Casimir bounds for spins 1 on a polyhedron of 6 triangles and 6 quadrilaterals

All 11 sites have spin s = 1. H = Σ J Sᵢ·Sⱼ over 21 bonds:
J = 1 on the path 1–2–…–11, 1–4, 1–10, 2–11, 3–8, 4–7, 4–8, 4–10, 5–10, 6–9, 8–10, 8–11
Bound E₀, the lowest of its 177,147 energies, by splitting H into solvable pieces.

Bounds are rounded outwards (lower ones down, upper ones up). Gaps, the slack and its shares come from the printed numbers.

If H is a sum of pieces, E₀ is at least the sum of their lowest eigenvalues. S(A) sums the spins on the sites A, so S(A)² = Σ s(s+1) + 2Σ Sᵢ·Sⱼ. Two such spins of sizes a and b, coupled to c (written a ⊗ b → c), have S(A)·S(B) = [c(c+1) − a(a+1) − b(b+1)]/2. Images are under the 12 symmetries generated by (3 11)(4 10)(7 9), (1 3)(5 7)(8 10) and (1 5)(2 6)(3 7)(9 11).

Minimizing each bond, E₀ ≥ −21×1×(1 + 1) = −42. That would need S₄·S(1,3,5,7,8,10) = −6×2 = −12, below its minimum −7.

A star is a site with some of its neighbours. A linear program shares the couplings among stars:
  0.5 S₄·S(1,3,5,7,8) ≥ −0.5×1×(5 + 1) = −3 [6 images]
  S₂·S(1,3,11) ≥ −1×(3 + 1) = −4; likewise S₆·S(5,7,9)
Pairs in several pieces get their full J: 2×0.5 = 1 on 1–4, 4–8 (and pairs equivalent by symmetry). So E₀ ≥ −6×3 − 2×4 = −26. No weights do better: ⟨Sᵢ·Sⱼ⟩ = −4/3 on 1–2, 2–3, 2–11, 5–6, 6–7, 6–9; −1.25 on 1–4, 1–10, 3–4, 3–8, 4–5, 4–7, 5–10, 7–8, 8–9, 8–11, 9–10, 10–11; −1 on 4–8, 4–10, 8–10 obeys all such inequalities at this energy. But it makes S(1,4,10)² = 6 + 2×(−2×1.25 − 1) = −1, below its minimum 0.

Adding triangles:
  0.5 S₄·S(1,3,5,7) ≥ −0.5×1×(4 + 1) = −2.5; likewise S₈·S(3,7,9,11) and S₁₀·S(1,5,9,11)
  S₂·S(1,3,11) ≥ −1×(3 + 1) = −4; likewise S₆·S(5,7,9)
  0.25 S(1,4,10)² ≥ 0; likewise S(3,4,8)², S(4,5,10)², S(4,7,8)², S(8,9,10)² and S(8,10,11)²
Pairs in several pieces get their full J: 2×0.5 = 1 on 1–4, 4–8 (and pairs equivalent by symmetry). Subtract the squares' s(s+1) terms, 4.5×2 = 9. So E₀ ≥ −3×2.5 − 2×4 − 9 = −24.5. Bicliques such as S(4,8)·S(3,7,10) gain nothing.

S(A)², S(B)² and S(A)·S(B) commute, so mixed pieces are solvable too, bonded or not:
  0.318 S₄·S(1,3,5,7,8,10) + 0.05 S(1,3,5,7,8,10)² is least at 1 ⊗ 3 → 2: 0.318×(−4) + 0.05×12 = −0.672 [3 images]
  −0.152 S(1,4,5)·S(8,9,11) + 0.057 S(1,4,5)² + 0.057 S(8,9,11)² is least at 3 ⊗ 3 → 6: −0.152×9 + 0.057×12 + 0.057×12 = 0 [3 images]
  0.208 S₄·S(1,3,5,7,8) + 0.026 S(1,3,5,7,8)² is least at 1 ⊗ 4 → 3: 0.208×(−5) + 0.026×20 = −0.52 [6 images]
  S₂·S(1,3,11) − 0.026 S(1,3,11)² is least at 1 ⊗ 3 → 2: (−4) − 0.026×12 = −4.312 [2 images]
  −0.636 S₁·S₅ ≥ −0.636×1×1 = −0.636; likewise S₃·S₇ and S₉·S₁₁
  −0.052 S₁·S₇ ≥ −0.052×1×1 = −0.052; likewise S₁·S₉, S₃·S₅, S₃·S₉, S₅·S₁₁ and S₇·S₁₁
Pairs in several pieces get their full J: 0.1 + 2×0.052 − 0.052 − 0.152 = 0 on 1–3, 1–7; 0.318 + 2×0.208 + 0.114 + 0.1 + 0.052 = 1 on 1–4; 2×0.114 + 2×0.1 + 4×0.052 − 0.636 = 0 on 1–5; 2×0.1 + 2×0.052 − 2×0.152 = 0 on 1–8; 2×0.318 + 2×0.208 + 0.1 − 0.152 = 1 on 4–8 (and pairs equivalent by symmetry). Subtract the squares' s(s+1) terms, 2.55×2 = 5.1. So E₀ ≥ −3×0.672 − 6×0.52 − 2×4.312 − 3×0.636 − 6×0.052 − 5.1 = −21.08.

Any state's mean energy bounds E₀ from above. A collinear state with 2, 4, 6, 8, 10 down frustrates 4–8, 4–10, 8–10 and gives −18×1 + 3×1 = −15. In a coupled state Sᵢ acts as gᵢS(A) (projection theorem), with g = 1 at first. Joining A to B adds the energy K times the product S(A)·S(B), where K = Σ J gᵢgⱼ over the bonds between them:
  Align S(1,3,5,7) to 4: g = 1/4.
  Align S(6,8,10) to 3: g = 1/3, inner bonds 1×1 = 1.
  S(1,3,5,7) with S₄, 4 ⊗ 1 → 3: product (12 − 20 − 2)/2 = −5, K = 4×1×(1/4) = 1, energy −5; g scales by (20 − 5)/12 = 5/4 and −1/4.
  S(1,3,4,5,7) with S₁₁, 3 ⊗ 1 → 4: product (20 − 12 − 2)/2 = 3, K = 0, energy 0; g scales by (12 + 3)/20 = 3/4 and 1/4.
  S(1,3,4,5,7,11) with S₂, 4 ⊗ 1 → 3: product (12 − 20 − 2)/2 = −5, K = 2×1×(15/64) + 1×(1/4) = 23/32, energy −115/32; g scales by (20 − 5)/12 = 5/4 and −1/4.
  S(1…5,7,11) with S₉, 3 ⊗ 1 → 4: product (20 − 12 − 2)/2 = 3, K = 0, energy 0; g scales by (12 + 3)/20 = 3/4 and 1/4.
  S(1…5,7,9,11) with S(6,8,10), 4 ⊗ 3 → 1: product (2 − 20 − 12)/2 = −15, K = 6×1×(225/1024)×(1/3) + 2×1×(−45/256)×(1/3) + 3×1×(1/4)×(1/3) + 2×1×(15/64)×(1/3) = 373/512, energy −5595/512.
So E₀ ≤ 1 − 5 − 115/32 − 5595/512 = −9483/512, with S = 1.

method | certified E₀ | relative gap to −19.677
21 bonds | ≥ −42.000 | 113%
+ 203 stars | ≥ −26.000 | 32%
+ 7 triangles | ≥ −24.500 | 25%
+ 18 bicliques | ≥ −24.500 | 25%
23 pieces as above | ≥ −21.080 | 7.1%
best mixed pieces found on pairs, ≤ 6 connected sites, stars or bicliques (<0.1 s) | ≥ −21.070 | 7.1%
SDP, ⟨O†O⟩ ≥ 0 for O linear in the spins (10 moments, <0.1 s) | ≥ −30.001 | 52%
SDP, O quadratic (181 moments, 0.2 s) | ≥ −19.879 | 1.0%
collinear | ≤ −15.000 | 24%
coupled | ≤ −18.521 | 5.9%
matrix-product state (80 multiplets kept, S = 1, 1 s) | ≤ −19.677 | 0

Uncertified ⟨Sᵢ·Sⱼ⟩, averaged over images, in the matrix-product state (coupled state in brackets): −1.265 (−1.174) on 1–2, −1.199 (−1.187) on 1–4, 0.768 (0.919) on 4–8. The last split's slack, −19.677 + 21.08 = 1.403, divides among its pieces by how far their means in that state (from unrounded correlations) exceed their minima:
piece | mean | minimum | share with images
S₂·S(1,3,11) − 0.026 S(1,3,11)² | −4.087 | −4.312 | 32%
−0.152 S(1,4,5)·S(8,9,11) + 0.057 S(1,4,5)² + 0.057 S(8,9,11)² | 0.14 | 0 | 30%
0.318 S₄·S(1,3,5,7,8,10) + 0.05 S(1,3,5,7,8,10)² | −0.595 | −0.672 | 16%
−0.636 S₁·S₅ | −0.588 | −0.636 | 10%
0.208 S₄·S(1,3,5,7,8) + 0.026 S(1,3,5,7,8)² | −0.503 | −0.52 | 7%
−0.052 S₁·S₇ | −0.0422 | −0.052 | 4%
Rounding makes the shares total 99%.